CH₃⁸⁺ as an even chain: a lower bound from the local energy of a combination of Slater functions

An electron moves around these fixed nuclei, with positions (x, y, z) in bohr:
  1: charge 6 at (0, 0, −0.008)
  2: charge 1 at (0, 0, 0.272)
  3: charge 1 at (0, 0, 0.552)
  4: charge 1 at (0, 0, 0.832)
E is the ground-state energy. In atomic units, without the constant repulsion between the nuclei, H = −∇²/2 + V, where V is the sum over the nuclei of −(charge)/(distance from the nucleus). Write Δ for ∇².
A variational calculation with many Gaussians gives E ≈ −24.457 (computed). The task is to prove a lower bound without a basis set.

Terms that are alike share a coefficient, and are written as sums:
  Σ is over all the nuclei
  Σ_A is over nucleus 1
  Σ_B is over nucleus 2
  Σ_C is over nucleus 3
  Σ_K is over the pair (1, 2), 0.28 apart
  Σ_L is over the pair (2, 3), 0.28 apart
  Σ_M is over the pair (3, 4), 0.28 apart
Inside a sum, a is the electron's distance from the first nucleus and b from the second. So |∇a| = 1 and Δa = 2/a, and c = ∇a·∇b is the cosine of the angle between the directions to the two nuclei. Also r² = x² + y² + z².

For a positive function P, which may have cusps but no kink across a surface, the local energy of φ = P is
  W = Hφ/φ = V − ΔP/(2P).
For any state ψ, integration by parts gives ⟨ψ|H − W|ψ⟩ = ∫|∇ψ − ψ∇φ/φ|²/2 ≥ 0, so E ≥ inf W (Barta's inequality). If P is a linear combination of fixed functions, W ≥ a given bound is one linear constraint on the coefficients for each point, so the best bound comes from linear programs, and needs no integrals. Only a few constraints are active. Adding a multiple of f to P changes W at the rate ((V − W)f − Δf/2)/P. The sum of these rates, weighted by the active constraints' Lagrange multipliers, is the rate at which the best bound starts to change, so it gives the coefficient's sign. The exception is an f that outgrows P far away, as a negative coefficient would then make P negative. Limits are for ε → 0⁺. Where W diverges, the constraint is that its leading coefficient is not negative, and the rates are those of that coefficient. The rates use the printed coefficients. Multipliers and optimized values are only computed. The multipliers add up to 1, apart from those where W diverges, and negligible ones are left out. “Proved” means that P > 0 and W ≥ the bound were verified for all configurations by interval arithmetic on boxes, with 1/r as a coordinate far away, and with each pole bounded through its coefficient. Proved bounds are rounded down, and the gaps and their percentages come from the bounds and E as printed.

Far away, W tends to −k²/2 if P falls off as exp(−kr), so the bound can only approach E if k ≤ √(−2E) ≈ 6.99. Start with equal orbitals on all the nuclei, P = Σ(exp(−6.3a)). At a nucleus, W has a pole with coefficient 6.3/P minus the charge. For one nucleus of each kind:
  nucleus 1: P ≈ 1.206, coefficient −0.776
  nucleus 2: P ≈ 1.372, coefficient 3.592
  nucleus 3: P ≈ 1.372, coefficient 3.592
  nucleus 4: P ≈ 1.206, coefficient 4.224
A negative pole leaves W unbounded below, so this gives no bound.

Each new term comes from a scan of simple ones, with exponents and constants sized from the variational calculation. Every candidate in turn is added, with all the coefficients roughly optimized, and is set aside if that fails or makes them very large. One of the rest is picked by how close its bound comes to the computed E, with a penalty for a long formula. The other candidates shown are sampled afterwards, favouring those that gain, but leaving out any that beat it or nearly tie. Pairs of the candidates shown are tried too, though some may be skipped. A pair is kept only if it looks clearly better than those tried that include the term picked and have no tiny coefficient. The search also tries dropping a term that it added earlier. These tries are reported only when they are adopted.

Round 1. About 120 candidates are tried for a term βf, including these:
  f = Σ_K(exp(−6.3a)/(0.5 + b)), Δf = Σ_K((−12.6/(a(0.5 + b)) + 39.69/(0.5 + b) − 2/(b(0.5 + b)²) + 12.6c/(0.5 + b)² + 2/(0.5 + b)³) exp(−6.3a)).
  f = Σ_A(exp(−10a)), Δf = Σ_A((100 − 20/a) exp(−10a)).
  f = Σ_A(a³ exp(−6.3a)), Δf = Σ_A((12a − 50.4a² + 39.69a³) exp(−6.3a)). It outgrows P far away, so β ≥ 0.
  f = Σ_C(a³ exp(−6.3a)), Δf = Σ_C((12a − 50.4a² + 39.69a³) exp(−6.3a)). It outgrows P far away, so β ≥ 0.
With all the coefficients optimized again:
  f | best β | bound
  Σ_K(exp(−6.3a)/(0.5 + b)) | 7.7 | −28.0
  Σ_A(exp(−10a)) | 1.8 | −32.6
  Σ_A(a³ exp(−6.3a)) | no bound
  Σ_C(a³ exp(−6.3a)) | no bound
Keep Σ_K(exp(−6.3a)/(0.5 + b)), so that P = Σ(exp(−6.3a)) + β Σ_K(exp(−6.3a)/(0.5 + b)).
With β = 8, E ≥ −28.1 is proved, which leaves a gap of 3.6 to the computed E.
At the optimum, the active constraints are:
  (1) (0, 0, −0.14), 0.13 from nucleus 1: multiplier 0.99
  (2) (0.33, 0, 0.26), 0.33 from nucleus 2: multiplier 0.01

Round 2. About 120 candidates are tried for a term γf, including these:
  f = Σ_K(exp(−6.3a)/(0.2 + b)), Δf = Σ_K((−12.6/(a(0.2 + b)) + 39.69/(0.2 + b) − 2/(b(0.2 + b)²) + 12.6c/(0.2 + b)² + 2/(0.2 + b)³) exp(−6.3a)).
  f = Σ_M(b² exp(−6.3a)), Δf = Σ_M((6 − 12.6b²/a + 39.69b² − 25.2bc) exp(−6.3a)). It outgrows P far away, so γ ≥ 0.
  f = Σ_K((a² − b²) exp(−10a)), Δf = Σ_K((−60a + 20b²/a + 100a² − 100b² + 40bc) exp(−10a)).
  f = Σ_L(exp(−6.3b)/(0.5 + a)), Δf = Σ_L((−12.6/(b(0.5 + a)) + 39.69/(0.5 + a) − 2/(a(0.5 + a)²) + 12.6c/(0.5 + a)² + 2/(0.5 + a)³) exp(−6.3b)).
  f = Σ_L(exp(−3.15a − 3.15b)/(a + b)), Δf = Σ_L((−6.3/(a(a + b)) − 6.3/(b(a + b)) + 19.845(1 + c)/(a + b) − 2/(a(a + b)²) − 2/(b(a + b)²) + 12.6(1 + c)/(a + b)² + 4(1 + c)/(a + b)³) exp(−3.15a − 3.15b)).
With all the coefficients optimized again:
  f | rates at (1), (2) | weighted sum | best γ | bound
  Σ_K(exp(−6.3a)/(0.2 + b)) | −0.58, −0.66 | −0.58 | −1.7 | −26.1
  Σ_M(b² exp(−6.3a)) | −0.065, 0.37 | −0.061 | no gain (meaning under about 1% of what is left to gain)
  Σ_K((a² − b²) exp(−10a)) | −0.38, 0.033 | −0.38 | −0.72 | −27.4
  Σ_L(exp(−6.3b)/(0.5 + a)) | −0.12, −0.17 | −0.12 | −0.40 | −27.9
  Σ_L(exp(−3.15a − 3.15b)/(a + b)) | −0.27, −0.91 | −0.28 | no gain
Keep Σ_K(exp(−6.3a)/(0.2 + b)), so that P = Σ(exp(−6.3a)) + β Σ_K(exp(−6.3a)/(0.5 + b)) + γ Σ_K(exp(−6.3a)/(0.2 + b)).
With γ = −1.7 and β = 6.3, E ≥ −26.15 is proved, which leaves a gap of 1.7.
At the optimum, the active constraints are:
  (1) (0, 0, −0.16), 0.15 from nucleus 1: multiplier 0.91
  (2) (0, 0, 0.16), 0.11 from nucleus 2: multiplier 0.09

Round 3. About 120 candidates are tried for a term δf, including these:
  f = Σ_B(a exp(−6.3a)), Δf = Σ_B((2/a − 25.2 + 39.69a) exp(−6.3a)). It outgrows P far away, so δ ≥ 0.
  f = Σ_L(exp(−3.15a − 6.3b)), Δf = Σ_L((−6.3/a − 12.6/b + 9.9225(5 + 4c)) exp(−3.15a − 6.3b)).
  f = Σ_L(exp(−1.26a − 5.04b)), Δf = Σ_L((−2.52/a − 10.08/b + 1.5876(17 + 8c)) exp(−1.26a − 5.04b)).
  f = Σ_M(exp(−5.04a − 1.26b)), Δf = Σ_M((−10.08/a − 2.52/b + 1.5876(17 + 8c)) exp(−5.04a − 1.26b)).
With all the coefficients optimized again:
  f | rates at (1), (2) | weighted sum | best δ | bound
  Σ_B(a exp(−6.3a)) | −0.20, −0.21 | −0.20 | no gain
  Σ_L(exp(−3.15a − 6.3b)) | −0.066, −0.53 | −0.11 | −0.86 | −26.03
  Σ_L(exp(−1.26a − 5.04b)) | −0.22, −0.85 | −0.28 | −0.91 | −25.87
  Σ_M(exp(−5.04a − 1.26b)) | −0.12, −0.63 | −0.17 | −1.1 | −25.94
Keep Σ_L(exp(−1.26a − 5.04b)), so that P = Σ(exp(−6.3a)) + β Σ_K(exp(−6.3a)/(0.5 + b)) + γ Σ_K(exp(−6.3a)/(0.2 + b)) + δ Σ_L(exp(−1.26a − 5.04b)).
With δ = −0.9, γ = −1.3 and β = 4.62, E ≥ −25.89 is proved, which leaves a gap of 1.4.
At the optimum, the active constraints are:
  (1) (0, 0, −0.15), 0.14 from nucleus 1: multiplier 0.53
  (2) (0.39, 0, 0.2), 0.40 from nucleus 2: multiplier 0.35
  (3) (0, 0, 0.14), 0.13 from nucleus 2: multiplier 0.11
  (4) (0, 0, 0.44), 0.11 from nucleus 3: multiplier 0.01

Round 4. So far k = 6.3. Try other values in P = Σ(exp(−ka)) + β Σ_K(exp(−ka)/(0.5 + b)) + γ Σ_K(exp(−ka)/(0.2 + b)) + δ Σ_L(exp(−0.2ka − 0.8kb)), optimizing the coefficients for each:
  k = 5: no bound
  k = 5.5: no bound
  k = 6: no bound
  k = 6.3: −25.87
  k = 6.5: −26.54
  k = 6.9: −28.06
So k stays at 6.3.

Round 5. About 120 candidates are tried for a term ηf, including these:
  f = Σ_M(ab exp(−5a − 5b)), Δf = Σ_M((2a/b + 2b/a − 10a(2 + c) − 10b(2 + c) + 2c + 50ab(1 + c)) exp(−5a − 5b)).
  f = Σ_K(exp(−6.3a − 3.15b)), Δf = Σ_K((−12.6/a − 6.3/b + 9.9225(5 + 4c)) exp(−6.3a − 3.15b)).
  f = Σ_K(exp(−3.15a − 3.15b)/(a + b)), Δf = Σ_K((−6.3/(a(a + b)) − 6.3/(b(a + b)) + 19.845(1 + c)/(a + b) − 2/(a(a + b)²) − 2/(b(a + b)²) + 12.6(1 + c)/(a + b)² + 4(1 + c)/(a + b)³) exp(−3.15a − 3.15b)).
  f = Σ_M(ab exp(−10a − 10b)), Δf = Σ_M((2a/b + 2b/a − 20a(2 + c) − 20b(2 + c) + 2c + 200ab(1 + c)) exp(−10a − 10b)).
With all the coefficients optimized again:
  f | rates at (1), (2), (3), (4) | weighted sum | best η | bound
  Σ_M(ab exp(−5a − 5b)) | −0.0036, −0.0047, −0.016, 0.036 | −0.0050 | no gain
  Σ_K(exp(−6.3a − 3.15b)) | −0.91, −0.61, 4.3, −0.78 | −0.23 | −2.4 | −25.71
  Σ_K(exp(−3.15a − 3.15b)/(a + b)) | −5.3, −2.2, 48, −5.2 | 1.6 | 0.23 | −25.64
  Σ_M(ab exp(−10a − 10b)) | −0.0000031, −0.00037, −0.00026, 0.011 | −0.000050 | no gain
Keep Σ_K(exp(−3.15a − 3.15b)/(a + b)), so that P = Σ(exp(−6.3a)) + β Σ_K(exp(−6.3a)/(0.5 + b)) + γ Σ_K(exp(−6.3a)/(0.2 + b)) + δ Σ_L(exp(−1.26a − 5.04b)) + η Σ_K(exp(−3.15a − 3.15b)/(a + b)).
With η = 0.2, δ = −0.9, γ = −2.5 and β = 6.9, E ≥ −25.67 is proved, which leaves a gap of 1.2.
At the optimum, the active constraints are:
  (1) (0, 0, −0.1), 0.092 from nucleus 1: multiplier 0.78
  (2) (0.37, 0, 0.38), 0.39 from nucleus 2: multiplier 0.12
  (3) (0, 0, 0.18), 0.092 from nucleus 2: multiplier 0.09
  (4) (0, 0, 0.44), 0.11 from nucleus 3: multiplier 0.01

Round 6. About 120 candidates are tried for a term ζf, including these:
  f = Σ_C(a³ exp(−6.3a)). It outgrows P far away, so ζ ≥ 0.
  f = Σ_L(b exp(−6.3a)), Δf = Σ_L((2/b − 12.6b/a + 39.69b − 12.6c) exp(−6.3a)). It outgrows P far away, so ζ ≥ 0.
  f = Σ_K(exp(−6.3a − 3.15b)).
  f = Σ_C(exp(−6.3a)), Δf = Σ_C((39.69 − 12.6/a) exp(−6.3a)).
  f = Σ_M(exp(−10a − 10b)), Δf = Σ_M((−20/a − 20/b + 200 + 200c) exp(−10a − 10b)).
  f = Σ_K(exp(−6.3b)/(0.2 + a)), Δf = Σ_K((−12.6/(b(0.2 + a)) + 39.69/(0.2 + a) − 2/(a(0.2 + a)²) + 12.6c/(0.2 + a)² + 2/(0.2 + a)³) exp(−6.3b)).
With all the coefficients optimized again:
  f | rates at (1), (2), (3), (4) | weighted sum | best ζ | bound
  Σ_C(a³ exp(−6.3a)) | −0.067, 0.25, −0.040, −0.23 | −0.028 | no gain
  Σ_L(b exp(−6.3a)) | −0.92, 1.2, 3.7, −5.8 | −0.30 | no gain
  Σ_K(exp(−6.3a − 3.15b)) | −0.80, −0.51, 4.5, −0.73 | −0.29 | −1.8 | −25.41
  Σ_C(exp(−6.3a)) | −0.33, 0.88, −1.1, 18 | −0.071 | no gain
  Σ_M(exp(−10a − 10b)) | −0.000011, −0.024, −0.0031, −0.71 | −0.010 | −1.4 | −25.62
  Σ_K(exp(−6.3b)/(0.2 + a)) | −5.3, −1.1, 35, 2.3 | −1.1 | −0.24 | −25.44
Keep Σ_K(exp(−6.3a − 3.15b)), so that P = Σ(exp(−6.3a)) + β Σ_K(exp(−6.3a)/(0.5 + b)) + γ Σ_K(exp(−6.3a)/(0.2 + b)) + δ Σ_L(exp(−1.26a − 5.04b)) + η Σ_K(exp(−3.15a − 3.15b)/(a + b)) + ζ Σ_K(exp(−6.3a − 3.15b)).
With ζ = −2, η = 0.4, δ = −0.6, γ = −3.15 and β = 9.52, E ≥ −25.44 is proved, which leaves a gap of 0.98.

In all, P = Σ(exp(−6.3a)) + 9.52 Σ_K(exp(−6.3a)/(0.5 + b)) − 3.15 Σ_K(exp(−6.3a)/(0.2 + b)) − 0.6 Σ_L(exp(−1.26a − 5.04b)) + 0.4 Σ_K(exp(−3.15a − 3.15b)/(a + b)) − 2 Σ_K(exp(−6.3a − 3.15b))
gives E ≥ −25.44. The gap is 4.0% of the binding energy, −E.